Consistent marginals for the spin-½ XXZ J₁–J₂ chain with a field along x

Each site n ∈ ℤ has a spin Sₙ of length ½ (ħ = 1), and

H = Σₙ [SˣₙSˣₙ₊₁ + SʸₙSʸₙ₊₁ + 1.5 (SᶻₙSᶻₙ₊₁ + SᶻₙSᶻₙ₊₂) + SˣₙSˣₙ₊₂ + SʸₙSʸₙ₊₂ − 0.75 Sˣₙ].

Bound the ground-state energy per site, e, by requiring a cluster's density matrix to look translation invariant.

Gaps and percentages come from the printed, rounded numbers, unless stated otherwise.

On S₁…S₅, sharing each term equally among its copies gives

K = (1/4) (Sˣ₁Sˣ₂ + Sʸ₁Sʸ₂ + Sˣ₂Sˣ₃ + Sʸ₂Sʸ₃ + Sˣ₃Sˣ₄ + Sʸ₃Sʸ₄ + Sˣ₄Sˣ₅ + Sʸ₄Sʸ₅) + (3/8) (Sᶻ₁Sᶻ₂ + Sᶻ₂Sᶻ₃ + Sᶻ₃Sᶻ₄ + Sᶻ₄Sᶻ₅) + (1/3) (Sˣ₁Sˣ₃ + Sʸ₁Sʸ₃ + Sˣ₂Sˣ₄ + Sʸ₂Sʸ₄ + Sˣ₃Sˣ₅ + Sʸ₃Sʸ₅) + (1/2) (Sᶻ₁Sᶻ₃ + Sᶻ₂Sᶻ₄ + Sᶻ₃Sᶻ₅) − (3/20) (Sˣ₁ + Sˣ₂ + Sˣ₃ + Sˣ₄ + Sˣ₅),

whose translates add up to H. The lowest of the 32 levels of K is −0.7977. So e ≥ −0.798 (bounds are verified and rounded outwards). Averaged over translations, the true state has the same reduced density matrix (marginal) on S₁…S₄ and S₂…S₅, and minimizing ⟨K⟩ under that condition raises the bound to −0.655. To see what matters, each row below requires one more operator to have the same mean on all its copies in the cluster. Each was picked for its gain and simplicity, from up to 13 tried at that step.

operator | copies' means in the previous optimal density matrix | e ≥ | part of the full gain so far | lost if only this row is dropped (from unrounded values)
Sˣₙ | 0.30, 0.02, −0.15, 0.02, 0.30 | −0.734 | 45% | 47%
SˣₙSˣₙ₊₁ + SʸₙSʸₙ₊₁ | −0.093, −0.036, −0.036, −0.093 | −0.715 | 58% | 14%
SᶻₙSᶻₙ₊₂ | −0.155, −0.227, −0.155 | −0.690 | 76% | 10%
SˣₙSˣₙ₊₂ + SʸₙSʸₙ₊₂ | −0.26, −0.37, −0.26 | −0.670 | 90% | 16%
SᶻₙSᶻₙ₊₁ | −0.060, −0.011, −0.011, −0.060 | −0.665 | 93% | 3%

The multipliers of these conditions add terms that cancel between translates. Rounded, they give the certificate

K′ = 0.16 (Sˣ₁Sˣ₂ + Sʸ₁Sʸ₂) + 0.34 (Sˣ₂Sˣ₃ + Sʸ₂Sʸ₃) + 0.34 (Sˣ₃Sˣ₄ + Sʸ₃Sʸ₄) + 0.16 (Sˣ₄Sˣ₅ + Sʸ₄Sʸ₅) + 0.3 Sᶻ₁Sᶻ₂ + 0.45 Sᶻ₂Sᶻ₃ + 0.45 Sᶻ₃Sᶻ₄ + 0.3 Sᶻ₄Sᶻ₅ + 0.48 (Sˣ₁Sˣ₃ + Sʸ₁Sʸ₃) + 0.04 (Sˣ₂Sˣ₄ + Sʸ₂Sʸ₄) + 0.48 (Sˣ₃Sˣ₅ + Sʸ₃Sʸ₅) + 0.74 Sᶻ₁Sᶻ₃ + 0.02 Sᶻ₂Sᶻ₄ + 0.74 Sᶻ₃Sᶻ₅ − 0.1 Sˣ₁ − 0.06 Sˣ₂ − 0.43 Sˣ₃ − 0.06 Sˣ₄ − 0.1 Sˣ₅.

The lowest of the 32 levels of K′ is −0.6658. So e ≥ −0.666. The last row's −0.665 uses the multipliers before rounding, and the full −0.655 uses all the conditions, in separate certificates.

Matrix-product states of bond dimension χ give e ≤ −0.518 (χ = 2), −0.569 (χ = 4), −0.578 (χ = 8), −0.582 (χ = 16) and −0.584 (χ = 32). The best product state found has −0.415, so the correlation energy is about 0.169. The table's three lower bounds impose no condition, equal means for the terms of H, and equal marginals. The gap from the third to −0.584 is given relative to the correlation energy.

cluster | states | no condition | terms of H | marginals | gap | time
S₁S₂S₃ | 8 | −1 | −0.875 | −0.875 | 172% | 0.3 s
S₁…S₄ | 16 | −0.922 | −0.875 | −0.875 | 172% | 0.01 s
S₁…S₅ | 32 | −0.798 | −0.665 | −0.655 | 42% | 0.02 s
S₁…S₆ | 64 | −0.734 | −0.659 | −0.641 | 34% | 0.1 s
S₁…S₇ | 128 | −0.697 | −0.642 | −0.620 | 21% | 2 s

Hence −0.620 ≤ e ≤ −0.584. The lower bound comes from the marginals on S₁…S₇, by a separate certificate that is not printed. On S₁…S₇, operators outside H close 38% of the gap left at −0.642.

uncertified mean | optimum on 5 spins | on 7 | trial state
SˣₙSˣₙ₊₁ + SʸₙSʸₙ₊₁ | −0.050 | −0.052 | −0.052
SᶻₙSᶻₙ₊₁ | −0.024 | −0.026 | −0.026
SˣₙSˣₙ₊₂ + SʸₙSʸₙ₊₂ | −0.271 | −0.263 | −0.227
SᶻₙSᶻₙ₊₂ | −0.165 | −0.150 | −0.144
Sˣₙ | 0.067 | 0.055 | 0.066

The optimum has entropy 1.98 bits on S₁…S₅ but 2.30 on S₁…S₄, a drop that no translation-invariant state can have. On S₁…S₇ the drop is 0.67 bits.

With coefficient g on O = Sˣₙ, equal marginals within S₁…S₆ and freshly optimized trial states with χ ≤ 16 give:

g | e ≥ | e ≤ | product state | gap | ⟨O⟩ at the optimum | in the trial state
−0.375 | −0.626 | −0.570 | −0.385 | 30% | 0.009 | 0.001
−0.75 | −0.641 | −0.582 | −0.415 | 35% | 0.074 | 0.067
−1.125 | −0.678 | −0.614 | −0.465 | 43% | 0.113 | 0.108
−1.5 | −0.737 | −0.665 | −0.536 | 56% | 0.165 | 0.165
−2.25 | −0.861 | −0.810 | −0.744 | 77% | 0.166 | 0.248